Error bounds on the occupation of 3a₁ in plumbane

Plumbane, PbH₄, is a regular tetrahedron with twofold axes x, y and z. It has Pb–H = 1.77 Å. Ĥ is the Coulomb Hamiltonian of 8 electrons (18 more are frozen) in 8 orbitals: 2a₁² 3t₂⁶ of Hartree–Fock (RHF) in def2-TZVP (whose core potential replaces a further 60 electrons, not counted in the labels), and the span of their 4 most occupied MP2 natural virtuals. Its rounded integrals define a finite-basis problem, not the continuum one. Energies are in mEh, with totals counted from E(RHF) = −194.075 Eh. The Fock levels are 2a₁ −712, 3t₂ −430, 3a₁ 257 and 4t₂ 351. Percentages are uncertified weights of vectors in excitations i → a of the RHF determinant (only the largest are listed).

ψ is the lowest of 468 ¹A states (in D₂), and A is the occupation of 3a₁, the number of electrons in that orbital. Operators are projected on these states. Enclose ⟨A⟩ in ψ from the means E, a and standard deviations σ, Δ of Ĥ, A in trial states φ: Ritz vectors in the Hartree–Fock determinant's Krylov spaces. A sharp floor under the second level may be used. Bounds are rounded outwards. Widths are taken from the printed bounds; other table entries, intermediate steps and diagnostics use unrounded values.

As an exception, ratios quoted in the text come from the printed numbers. Bounds on sin θ are rounded up, and the worst-case cos θ down.

The one-electron matrix of A has the rounded eigenvalues 0 (×7), 1. Filling the unrounded ones from either end with 4 pairs gives A₋ = 0 ≤ A ≤ A₊ = 2. The determinant is an eigenstate of A, with Δ = 0, and its σ² = 244² is 36% 3t₂² → 4t₂², 24% 3t₂² → 3a₁ 4t₂ and 16% 2a₁ 3t₂ → 3a₁ 4t₂. The second ¹A level (79% 3t₂ → 4t₂), rounded down, is β = 429. A verified Cholesky factorization of Ĥ − β plus a rank-one term proves that only ψ lies below it (this step needs the whole matrix, and is not timed below).

Write ψ = φ cos θ + χ sin θ, with χ ⊥ φ. Any admixture of levels above β adds to the spread of φ's energy, so (Temple, Eckart) tan θ ≤ σ/(β − E), which for Krylov 2 is 87.71/(429 + 54.5): at worst, sin θ = 0.1785 and cos θ = 0.9839. If B ⪰ 0 has mean b in φ, Cauchy–Schwarz gives ⟨B⟩ ≥ ⟨ψ|B|φ⟩²/b ≥ (b cos θ − Δ sin θ)²/b for a positive bracket (Weinhold). Here a = 0.035 and Δ = 0.2239. For B = A the bracket is 0.035×0.9839 − 0.2239×0.1785 = −0.006, which adds nothing to A₋. For B = 2 − A the bracket is 1.965×0.9839 − 0.2239×0.1785 = 1.893, so ⟨A⟩ ≤ 2 − 1.893²/1.965 ≈ 0.18.

The same steps for each trial state, with the milliseconds taken to find it, give:
φ | dimension | ms | E | σ | a | Δ | sin θ ≤ | lower | upper
RHF | 1 | <0.1 | 0.0 | 244 | 0.000 | 0 | 0.495 | A₋ | 0.49
Krylov 2 | 2 | 0.4 | −54.5 | 87.7 | 0.035 | 0.224 | 0.179 | A₋ | 0.18
Krylov 4 | 4 | 0.6 | −59.3 | 12.3 | 0.048 | 0.261 | 0.0252 | 0.035 | 0.063
Krylov 6 | 6 | 0.9 | −59.4 | 3.39 | 0.0498 | 0.266 | 0.00694 | 0.0461 | 0.0536
Krylov 8 | 8 | 1 | −59.4 | 0.793 | 0.0500 | 0.267 | 0.00163 | 0.0491 | 0.0510
Krylov 12 | 12 | 2 | −59.4 | 0.0441 | 0.050050 | 0.267 | 9.03×10⁻⁵ | 0.050001 | 0.050099

The width at Krylov 12 is 0.20% of 0.0501, the distance from RHF's 0 to the uncertified true 0.0501.

Diagonalization (uncertified) gives E₀ = −59.45 and ⟨A⟩ = 0.0500538, and locates the slack. For some of the trial states, the table compares the bound on sin θ that an exact E₀ would allow with the true value, and then shows what the error χ is made of and how much it changes ⟨A⟩:
φ | E − E₀ | Eckart's √((E − E₀)/(β − E₀)) | true sin θ | χ | cosine of χ and (A − a)φ | linear term, sin 2θ ⟨χ, Aφ⟩ | ⟨A⟩ − a
Krylov 2 | 4.9 | 0.11 | 0.063 | 53% doubles | 0.39 | 0.011 | 0.015
Krylov 4 | 0.12 | 0.016 | 0.012 | 41% doubles | 0.27 | 0.0017 | 0.0018
Krylov 6 | 0.0075 | 0.0040 | 0.0028 | 62% singles | 0.19 | 0.00028 | 0.00028
Krylov 8 | 0.00037 | 0.00087 | 0.00060 | 51% singles | 0.060 | 1.9×10⁻⁵ | 1.9×10⁻⁵

At Krylov 4, the bound on sin θ is 2.1 times the truth: it allows for an error only 488 above E₀, while the root-mean-square excitation is 1040.

With Krylov 12's sin θ ≤ 9.03×10⁻⁵, other observables are bounded too:
observable | range | RHF | a | Δ | lower | upper
number of promoted electrons, the total occupation of the orbitals that RHF leaves empty | [0, 8] | 0 | 0.12114 | 0.488 | 0.12105 | 0.12124
kinetic energy, ½Σp² over the 8 active electrons (in Eh) | [5.26, 11.52] | 5.6139 | 5.71090 | 0.632 | 5.71078 | 5.71102

Varying Pb–H, with new orbitals, Krylov 12 gives:
Pb–H | β − E | σ | sin θ ≤ | range | a | Δ | lower | upper
1.50 Å | 583 | 0.0286 | 4.92×10⁻⁵ | [0, 2] | 0.021232 | 0.173 | 0.021214 | 0.021249
1.77 Å | 488 | 0.0441 | 9.03×10⁻⁵ | [0, 2] | 0.050050 | 0.267 | 0.050001 | 0.050099
2.10 Å | 318 | 0.0703 | 0.000222 | [0, 2] | 0.13534 | 0.438 | 0.13514 | 0.13554
2.40 Å | 177 | 0.168 | 0.000949 | [0, 2] | 0.2974 | 0.625 | 0.2962 | 0.2986
2.80 Å | 79 | 0.352 | 0.00444 | [0, 2] | 0.568 | 0.781 | 0.560 | 0.575

So ⟨A⟩ rises at each step from 1.50 Å to 2.80 Å.